Making a bootstrap see the offset charge of a loop of three Josephson junctions

Superconducting islands 1 and 2 and the ground, 0, are joined by the junctions 1–0 (two pairs at a time), 1–2 (two pairs at a time, flux phase π) and 2–0 (two pairs at a time). A junction of the default area, 1, has capacitance C and Josephson energy 0.5, in units of e²/2C. H = 4(n − g)ᵀc⁻¹(n − g) + V, where c is the capacitance matrix in units of C, nⱼ = −i ∂/∂φⱼ counts Cooper pairs, with no cut-off, the offset charges are g = (0.3, 0.25), and
  V = −0.5 cos 2φ₁ − 0.5 cos 2φ₂ + 0.5 cos(2φ₁ − 2φ₂).
Bound the ground energy E₀.

Bounds, including those on the charging energy, ε and the shift, are rounded outwards (lower ones down, upper ones up). Gaps and percentages come from the printed numbers.

Here c = [2, −1; −1, 2], so the charging energy at g = 0 is (8n₁² + 8n₁n₂ + 8n₂²)/3. With the offsets it is (400n₁² + 400n₁n₂ + 400n₂² − 340n₁ − 320n₂ + 91)/150. With uⱼ = exp(iφⱼ), n − g has the same commutators as n, so squares alone can't prove more than the ground energy at g = 0. But charges are integers, which makes each of these products P nonnegative:
  n₁(n₁ − 1), n₂(n₂ − 1), (n₁ + n₂)(n₁ + n₂ − 1), (n₁ − n₂)(n₁ − n₂ − 1)

Subtracting
  0.7n₁(n₁ − 1) + 0.6n₂(n₂ − 1) + 1.3(n₁ + n₂)(n₁ + n₂ − 1)
leaves the charging energy (100n₁² + 10n₁n₂ + 115n₂² − 40n₁ − 35n₂ + 91)/150, which is at least 0.5641 for all real n. Its offset can only raise the energy, so E₀ ≥ 0.5641 + min ε, where ε is the local energy of any exp F under (20n₁² + 2n₁n₂ + 23n₂²)/30 + V. Take
  F = 0.15 cos 2φ₁ + 0.13 cos 2φ₂ − 0.08 cos(2φ₁ − 2φ₂)
  ∂₁F = −0.3 sin 2φ₁ + 0.16 sin(2φ₁ − 2φ₂)
  ∂₂F = −0.26 sin 2φ₂ − 0.16 sin(2φ₁ − 2φ₂)
  ε = (−11011 − 10424 cos 2φ₁ − 10640 cos 2φ₂ + 4500 cos 4φ₁ + 390 cos(2φ₁ + 2φ₂) + 9010 cos(2φ₁ − 2φ₂) + 3887 cos 4φ₂ − 4560 cos(4φ₁ − 2φ₂) − 4576 cos(2φ₁ − 4φ₂) + 2624 cos(4φ₁ − 4φ₂))/150000
A sum of squares proves ε ≥ −0.18, so E₀ ≥ 0.3841. On the charge states (−2, 2), (0, 0), (0, 2), (2, −2), (2, 0),
  H = [11.54, 0.25, −0.25, 0, 0; 0.25, 91/150, −0.25, 0.25, −0.25; −0.25, −0.25, 1051/150, 0, 0.25; 0, 0.25, 0, 1651/150, −0.25; 0, −0.25, 0.25, −0.25, 6.74],
and the vector (−0.02, 1, 0.04, −0.02, 0.04) gives E₀ ≤ 0.5770.

Level L imposes ⟨O†O⟩ ≥ 0 on products of up to L of V's exponentials, or up to L − 1 and one charge, and ⟨O†PO⟩ ≥ 0 on products of up to L − 1. The duals are checked exactly. The gap is the distance to the best upper bound, relative to the shift E₀(g) − E₀(0) ≈ 0.602.

L | free moments | lower bound without P | with P | gap | seconds
1 | 20 | −0.07 | 0.41 | 0.26 | 0.02
2 | 98 | −0.03354 | 0.56820 | 0.0012 | 0.4
3 | 248 | −0.0335092 | 0.5689393 | 3.3×10⁻⁶ | 13

A trial state with all |nⱼ| ≤ 15 gives E₀ ≤ 0.5689413. At g = 0, the last bound without P and a similar trial state put E₀(0) in [−0.0335092, −0.0335090], so the shift lies in [0.6024483, 0.6024505].

kept at level 2 (selected cases) | lower bound | part of the full gain
no P | −0.0336 | 0%
only ⟨P⟩ ≥ 0 | 0.4824 | 85.7%
only single islands' P | 0.4001 | 72.1%
only P = n₁(n₁ − 1) | 0.1452 | 29.7%
only P = n₂(n₂ − 1) | 0.0906 | 20.6%
only P = (n₁ + n₂)(n₁ + n₂ − 1) | 0.3675 | 66.7%
everything | 0.5682 | 100%

The last optimum without P has ⟨n⟩ = g, and its least ⟨P⟩ is ⟨(n₁ + n₂)(n₁ + n₂ − 1)⟩ = −0.24, which no integer charge allows.

As the first offset varies, with the products P shifted to follow it:

g₁ | E₀, from level 2 and a trial state
0 | [0.13203, 0.13215]
0.2 | [0.37022, 0.37051]
0.4 | [0.675, 0.688]
0.6 | [0.29086, 0.29108]
0.8 | [0.105550, 0.105644]